Temple and Schur bounds for V₅ as a trigonal bipyramid without equatorial bonds

Sites 1, 2, 3 are V³⁺ (s = 1); sites 4, 5 are V⁴⁺ (s = 1/2). H = Σ J Sᵢ·Sⱼ over 6 bonds (model values, cm⁻¹):
J = 20 on 2–4, 2–5, 3–4, 3–5
J = 16 on 1–5
J = 15 on 1–4
Bound E(S), the lowest energy of total spin S, and find the ground state's spin.

Bounds are rounded outwards (lower ones down, upper ones up), and the squared elements w and the terms of Schur's sum are rounded up. Errors and differences come from the printed numbers.

With S(…) summing spins, H is H₀ = 20 S(1,2,3)·S(4,5) plus V = −5 S₁·S₄ − 4 S₁·S₅. If S(1,3), S(1,2,3) and S(4,5) have spins a, b and c, H₀ has Kambe's levels ε = −10 b(b+1) − 10 c(c+1) + 10 S(S+1). Piece by piece,
  −5 S₁·S₄ ≥ −5×1×(1/2) = −2.5
  −4 S₁·S₅ ≥ −4×1×(1/2) = −2
So V ≥ −2.5 − 2 = −4.5.

By Weyl, a sector's nth level is at least its nth ε − 4.5; ρ is this bound for n = 2. Its first Kambe state has ⟨H⟩ = η ≥ E, where each bond of V adds J × projection factors × the dot product of the groups it joins. V's squared elements w to other states follow from 6j symbols, and only nonzero ones are listed. Temple gives E ≥ η − Σw/(ρ − η) if η < ρ. The Schur complement gives E ≥ L if L < ρ and Σ w/(ε − 4.5 − L) ≤ η − L.

S = 2, 8 multiplets: (a, b, c) = (2, 3, 1) at ε = −80, (1, 2, 1) at −20, (2, 2, 1) at −20, (1, 2, 0) at 0, …
  η = −80 − 5×(1/3)×(1/2)×(−4) − 4×(1/3)×(1/2)×(−4) = −74, and ρ = −24.5.
  To (1, 2, 1) at −20: w = (−5 − 4)²×7/60 = 9.45
  To (2, 2, 1) at −20: w = (−5 − 4)²×7/180 = 3.15
  To (1, 2, 0) at 0: w = (−5 + 4)²×7/40 = 0.175
  To (2, 2, 0) at 0: w = (−5 + 4)²×7/120 < 0.058334
  Temple: E ≥ −74 − 12.833334/49.5 ≥ −74.260.
  Schur: L = −74.257 works, as 9.45/49.757 + 3.15/49.757 + 0.175/69.757 + 0.058334/69.757 ≤ 0.18993 + 0.06331 + 0.00251 + 0.00084 = 0.25659 ≤ 0.257.

S = 1, 9 multiplets: (a, b, c) = (1, 2, 1) at ε = −60, (2, 2, 1) at −60, (0, 1, 1) at −20, (1, 1, 1) at −20, …
  η = −60 − 5×(1/4)×(1/2)×(−3) − 4×(1/4)×(1/2)×(−3) = −56.625. The lowest ε is degenerate, so Weyl's E ≥ −64.5 stands.

Diagonalization certifies −74.233642 ≤ E(2) ≤ −74.233641. Errors from that upper end, relative to η − E ≈ −74 + 74.233641 = 0.233641, with Schur and Ritz keeping the lowest Kambe states exactly:
  Weyl: ≥ −84.5 (4394%)
  Temple: ≥ −74.260 (11%)
  1 state: ≥ −74.257 (10%), ≤ −74 (100%)
  3 states: ≥ −74.23397 (0.14%), ≤ −74.2291 (1.9%)
  5 states: ≥ −74.233730 (0.038%), ≤ −74.2324 (0.53%)
With the true second level, about −19.671, in place of ρ, Temple's formula would give −74 − 12.833334/54.329 ≈ −74.2362, an error of 1.1%.

For other spins Weyl gives E(0) ≥ −44.5 from (0, 1, 1), E(3) ≥ −24.5 from (2, 3, 1), E(4) ≥ 55.5 from (2, 3, 1). So S = 2 is lowest, by between −64.5 + 74.233641 = 9.733641 and −56.625 + 74.233642 = 17.608642 cm⁻¹.